One hole at infinite repulsion on a graph of five sites and six bonds

Four electrons, at most one to a site, move with the hopping T for each spin, whose one-particle matrix is also called T. For this Hamiltonian H, enclose the lowest eigenvalue E₀, and compare it with the fully polarized states, for
  (a) T = (3c₁†c₂ + 3c₁†c₃ + c₂†c₃ + 3c₂†c₄ + 2c₃†c₄ + 3c₄†c₅ + h.c.)
  (b) T = −(c₁†c₂ + c₁†c₃ + c₂†c₃ + c₂†c₄ + c₃†c₄ + c₄†c₅ + h.c.)
  (c) T = −(c₁†c₂ + 2c₁†c₃ + 3c₂†c₃ + c₂†c₄ + 2c₃†c₄ + c₄†c₅ + h.c.)
  (d) T = −(c₁†c₂ + c₁†c₃ + c₂†c₃ + 2c₂†c₄ + 2c₃†c₄ + c₄†c₅ + h.c.)

Bounds are rounded outwards (lower ones down, upper ones up). Percentages come from the rounded numbers as printed.

(a) Split a state by the hole's site. Each hop maps one part unitarily onto another, so by Cauchy–Schwarz the energy is at least that of one particle whose amplitudes are the parts' norms, with every hopping negative (Nagaoka). For a positive vector, the least ratio of image to vector bounds that matrix from below. The negative hoppings map (21, 24, 21, 23, 11) to (−135, −153, −133, −147, −69), so E₀ ≥ −45/7 ≥ −6.4286.

Among polarized electrons the hole moves with −T. Here −T already has only negative hoppings, so a polarized state is a ground state. The amplitudes (7, 8, 7, 8, 4) go to (−45, −52, −45, −50, −24), and ⟨H⟩ = −1542/242 = −771/121 ≤ −6.3719.

Hence −6.4286 ≤ E₀ ≤ −6.3719, a gap of 0.89% of the trial energy's depth below the spectrum's mean (at 0). Numerically (uncertified) E₀ ≈ −6.3759, so the lower bound has 93% of the slack.

(b) The negative hoppings map (7, 9, 9, 8, 3) to (−18, −24, −24, −21, −8), so E₀ ≥ −8/3 ≥ −2.6667.

For the hole's amplitudes x in a polarized state, xᵀ(2 − T)x = (1/2)(x₄ + 2x₅)² + (1/2)(2x₁ + x₂ + x₃)² + (1/6)(3x₂ + x₃ + 2x₄)² + (1/3)(2x₃ + x₄)² + (1/2)x₄², so no polarized state lies below −2.

Pair the electrons instead, in singlets (i,j) = (c†ᵢ↑c†ⱼ↓ + c†ⱼ↑c†ᵢ↓)/√2, and add up one pairing for each site of the hole:
hole | singlets | amplitude a
1 | (2,3)(4,5) | −2
2 | (1,5)(3,4) | 5
3 | (1,5)(2,4) | 5
4 | (1,5)(2,3) | 5
5 | (1,4)(2,3) | 2
A hop moves one end of a singlet, and each loop of 2k sites by which two pairings differ gives their overlap a factor (−½)ᵏ⁻¹. The hops have the overlaps −1/2 on 1–2, 1–3; 1 on 2–3, 2–4, 3–4, 4–5. So ⟨H⟩ = −2Σ |Tᵢⱼ|·overlap·aᵢaⱼ/Σ aᵢ² = −2(5 + 5 + 25 + 25 + 25 + 10)/83 = −190/83 ≤ −2.2891, and no ground state is fully polarized.

Hence −2.6667 ≤ E₀ ≤ −2.2891, a gap of 16% of the trial energy's depth below the spectrum's mean (at 0). Numerically E₀ ≈ −2.3928, so the lower bound has 73% of the slack.

(c) The negative hoppings map (8, 11, 13, 8, 2) to (−37, −55, −65, −39, −8), so E₀ ≥ −5.

For the hole's amplitudes x in a polarized state, xᵀ(4 − T)x = (1/4)(x₄ + 4x₅)² + (1/4)(4x₁ + x₂ + 2x₃)² + (1/12)(5x₂ + 6x₃ + 4x₄)² + (1/15)(5x₂ − 2x₄)² + (43/20)x₄², so no polarized state lies below −4.

Pair the electrons instead:
hole | singlets | amplitude a
1 | (2,4)(3,5) | 2
2 | (1,5)(3,4) | 5
3 | (1,5)(2,4) | 6
4 | (1,5)(2,3) | 4
5 | (1,4)(2,3) | 1
The hops have the overlaps −1/2 on 1–2; 1 on 1–3, 2–3, 2–4, 3–4, 4–5. So ⟨H⟩ = −2(−5 + 24 + 90 + 20 + 48 + 4)/82 = −181/41 ≤ −4.4146, and no ground state is fully polarized.

Hence −5 ≤ E₀ ≤ −4.4146, a gap of 13% of the trial energy's depth below the spectrum's mean (at 0). Numerically E₀ ≈ −4.6174, so the lower bound has 65% of the slack.

(d) The negative hoppings map (11, 21, 21, 24, 7) to (−42, −80, −80, −91, −24), so E₀ ≥ −42/11 ≥ −3.8182.

For the hole's amplitudes x in a polarized state, xᵀ(3 − T)x = (1/3)(x₄ + 3x₅)² + (1/3)(3x₁ + x₂ + x₃)² + (1/6)(4x₂ + x₃ + 3x₄)² + (1/10)(5x₃ + 3x₄)² + (4/15)x₄², so no polarized state lies below −3.

Pair the electrons instead:
hole | singlets | amplitude a
1 | (2,3)(4,5) | −2
2 | (1,5)(3,4) | 6
3 | (1,5)(2,4) | 6
4 | (1,5)(2,3) | 7
5 | (1,4)(2,3) | 2
The hops have the overlaps −1/2 on 1–2, 1–3; 1 on 2–3, 2–4, 3–4, 4–5. So ⟨H⟩ = −2(6 + 6 + 36 + 84 + 84 + 14)/129 = −460/129 ≤ −3.5658, and no ground state is fully polarized.

Hence −3.8182 ≤ E₀ ≤ −3.5658, a gap of 7.1% of the trial energy's depth below the spectrum's mean (at 0). Numerically E₀ ≈ −3.5856, so the lower bound has 92% of the slack.